25 electrons with spin and two valleys in a two-dimensional parabolic dot

N = 25 electrons with spin and two valleys have H = Σ½(pᵢ² + rᵢ²) + ΣV(rᵢⱼ) on ℝ², in oscillator units, with V = 4/r for each of 300 pair distances r. E is the ground-state energy.

Bounds are rounded outwards (lower ones down, upper ones up), and the constants in the Onsager bound in the safe direction. Gaps come from the printed numbers.

Filling shells gives 4 × 1 + 8 × 2 + 12 × 3 + 1 × 4 = 60 for V = 0, of which 59 is internal. Keeping fractions x of the internal kinetic energy and y of the trap leaves 59√(xy).

Tangent: convexity in r² gives 1/r ≥ 3/(2 × 4.7) − r²/(2 × 4.7³). Over 300 pairs that uses 25 × 4/4.7³ = 0.963178 of the trap, so E ≥ 1 + 59√0.036822 + 1800/4.7, at least 395.30.

Pairs: give them 0.9 of the kinetic energy and 0.99 of the trap, as 1.8p²/25 + 0.99r²/50 + 4/r each. Its levels are certified to be at least 1.3535 if even and 1.3569 if odd, and the Young diagram [4⁶,1] allows the most even pairs, (300 − 30)/2 = 135. So E ≥ 1 + 59√(0.1 × 0.01) + 135 × 1.3535 + 165 × 1.3569 ≥ 409.47. Giving them everything, as Hall and Post do, yields 410.13, which is better.

Onsager: centre a countercharge 25 on the centre of mass, ρ = 0, with surface density ∝ √(6.25² − ρ²). In the plane its potential is at least 18.75π(1 − ρ²/78.125)/6.25, and its self-energy is 187.5π/6.25. Spreading each electron on a sphere of radius 6.25/√75 costs at most √75/6.25. As field energy is positive, ΣV + 0.965098 × ½Σρᵢ² ≥ 4 × (141.3716 − 34.6411) up to rounding, so E ≥ 1 + 59√0.034902 + 426.9220, at least 438.94.

From above, average the C(16, 1) determinants of least quanta at internal frequency Ω. By relative quanta q, with 1/r in units of √(πΩ/2):
q | pairs | ⟨1/r⟩ | product
0 | 2175/32 | 1 | 67.969
1 | 3575/32 | 1/2 | 55.859
2 | 855/16 | 1/2 | 26.719
3 | 815/16 | 3/8 | 19.102
4 | 435/32 | 3/8 | 5.098
5 | 75/32 | 5/16 | 0.732
The sum is 175.479, so the energy is 1 + 29.5(Ω + 1/Ω) + 879.721√Ω, and Ω = 0.16 gives E ≤ 541.99.

Relative to the shift 541.99 − 60, the gaps are 30% for the tangent, 27% for pairs and 21% for Onsager, so 438.94 ≤ E ≤ 541.99.

For other N:
N | free | tangent point | tangent bound | radius | Onsager | Ω | upper
12 | 20 | 3.7 | 112.37 | 4.95 | 112.26 | 0.18 | 154.40
24 | 56 | 4.65 | 368.82 | 6.2 | 407.38 | 0.16 | 505.33
26 | 64 | 4.8 | 422.63 | 6.35 | 471.41 | 0.16 | 579.57
50 | 170 | 5.95 | 1274.28 | 7.85 | 1517.04 | 0.14 | 1753.43